The spinless Salpeter equation for a particle of mass 5 in a sum of two powers

In the continuum in three dimensions (ħ = c = 1), H = √(p² + 25) + V(r), with V = r² + 0.2√r. Bound the lowest level E for ℓ = 0, 1 and 3. Gaps are relative to the kinetic energy, without the rest mass.

Bounds are rounded outwards (lower ones down, upper ones up). Gaps and other percentages come from the printed numbers.

Two local substitutes for the root give lower bounds. One is Herbst's inequality, which in the sector ℓ is |p| ≥ C/r with C = 2Γ(ℓ/2 + 1)²/Γ(ℓ/2 + ½)². It's applied after √(p² + 25) ≥ s|p| + 5√(1 − s²) for any s in [0, 1]. The other uses that the square root is operator monotone: for any φ(r), 25 + p² ≥ M = 25 + φ′ + (2ℓ + 2)φ/r − φ², so H ≥ V + √M if M ≥ 0. From above, the root lies below each tangent (25 + p² + μ²)/(2μ), which gives a Schrödinger operator, and Ritz's method can take it exactly in momentum space. All bounds are proved in interval arithmetic. Brackets show the gap to the best bound on the other side.

For ℓ = 0, where the kinetic energy is about 0.493 (uncertified):
- With C = 2/π and s = 0.29, V + 0.29C/r ≥ 0.7453, with its minimum at r ≈ 0.43, and the mass adds about 4.7851, so E ≥ 5.530 (109%).
- φ = 15.1r/(4 + r²) gives M = 25 + 45.3/(4 + r²) − 258.21r²/(4 + r²)² and E ≥ 6.022 (9.1%), tightest at r ≈ 0.76.
- φ = 14.4r/(4 + r²) + 0.003 gives M = 0.006/r + 24.999991 + 43.2/(4 + r²) − 0.0864r/(4 + r²) − 236.16r²/(4 + r²)² and E ≥ 6.030 (7.5%), tightest at r ≈ 0.66.
- The best φ solves a Klein–Gordon problem: a validated node count shows 25 + p² ≥ max(6.0655 − V, 0)², so E ≥ 6.0655 (0.32%).
- The nonrelativistic tangent μ = 5 adds 5 to the level of p²/10 + V, at most 1.10338, so E ≤ 6.1034 (7.7%).
- The tangent μ = 5.49 adds about 5.02187 to the level of p²/10.98 + V, at most 1.05823, so E ≤ 6.0801 (3.0%).
- The radial function e^(−2.5r) has ⟨V⟩ ≈ 0.62862 and ⟨p²⟩ = 6.25, so Jensen's inequality would put its kinetic term below 5.59017. Its momentum density, ∝ p²/(p² + 6.25)⁴, gives about 5.54340, so E ≤ 6.1721 (22%).
- Polynomials of 4, 6 and 8 terms times e^(−8r) give E ≤ 6.105215, 6.067107 and 6.067081 (1 s).
So 6.0655 ≤ E ≤ 6.067081, a gap of 0.32%. The last Ritz step gained 1.6% of that.

For ℓ = 1, where the kinetic energy is about 0.810 (uncertified):
- With C = π/2 and s = 0.43, V + 0.43C/r ≥ 1.6205, with its minimum at r ≈ 0.68, and the mass adds about 4.5141, so E ≥ 6.134 (68%).
- φ = 16r/(4 + r²) gives M = 25 + 80/(4 + r²) − 288r²/(4 + r²)² and E ≥ 6.616 (8.1%), tightest at r ≈ 0.88.
- φ = 6r/(4 + r²) + 4.66r/√(4 + r²) gives M = 25 + 23.3/√(4 + r²) + 30/(4 + r²) − 21.7156r²/(4 + r²) − 60.58r²/(4 + r²)^(3/2) − 48r²/(4 + r²)² and E ≥ 6.644 (4.6%), tightest at r ≈ 0 and 0.88.
- The best φ gives E ≥ 6.6794 (0.26%).
- The nonrelativistic tangent μ = 5 adds 5 to the level of p²/10 + V, at most 1.76193, so E ≤ 6.7620 (10%).
- The tangent μ = 5.81 adds about 5.05646 to the level of p²/11.62 + V, at most 1.64417, so E ≤ 6.7007 (2.6%).
- The radial function r e^(−3.2r) has ⟨V⟩ ≈ 0.90484 and ⟨p²⟩ = 10.24, so Jensen's inequality would put its kinetic term below 5.93633. Its momentum density, ∝ p⁴/(p² + 10.24)⁶, gives about 5.88174, so E ≤ 6.7866 (13%).
- Polynomials of 4, 6 and 8 terms times r e^(−6r) give E ≤ 6.68543, 6.68168 and 6.68153 (1.0 s).
So 6.6794 ≤ E ≤ 6.68153, a gap of 0.26%. The last Ritz step gained 7.0% of that.

For ℓ = 3, where the kinetic energy is about 1.43 (uncertified):
- With C = 9π/8 and s = 0.58, V + 0.58C/r ≥ 3.249, with its minimum at r ≈ 0.99, and the mass adds about 4.073, so E ≥ 7.32 (37%).
- φ = 18r/(4 + r²) gives M = 25 + 162/(4 + r²) − 360r²/(4 + r²)² and E ≥ 7.74 (7.5%), tightest at r ≈ 1.1.
- φ = 10r/(4 + r²) + 41r/(25 + r²) gives M = 25 + 90/(4 + r²) + 369/(25 + r²) − 120r²/(4 + r²)² − 820r²/((25 + r²)(4 + r²)) − 1763r²/(25 + r²)² and E ≥ 7.792 (3.9%), tightest at r ≈ 1.0.
- The best φ gives E ≥ 7.8448 (0.18%).
- The nonrelativistic tangent μ = 5 adds 5 to the level of p²/10 + V, at most 3.05940, so E ≤ 8.0594 (15%).
- The tangent μ = 6.4 adds about 5.15313 to the level of p²/12.8 + V, at most 2.72240, so E ≤ 7.8756 (2.2%).
- The radial function r³ e^(−4.3r) has ⟨V⟩ ≈ 1.41865 and ⟨p²⟩ = 18.49, so Jensen's inequality would put its kinetic term below 6.59470. Its momentum density, ∝ p⁸/(p² + 18.49)¹⁰, gives about 6.52791, so E ≤ 7.9466 (7.1%).
- Polynomials of 4, 6 and 8 terms times r³ e^(−8r) give E ≤ 7.85118, 7.84762 and 7.84741 (1.1 s).
So 7.8448 ≤ E ≤ 7.84741, a gap of 0.18%. The last Ritz step gained 8.0% of that.

The step from ℓ = 0 to ℓ = 1 is therefore between 0.6123 and 0.6161.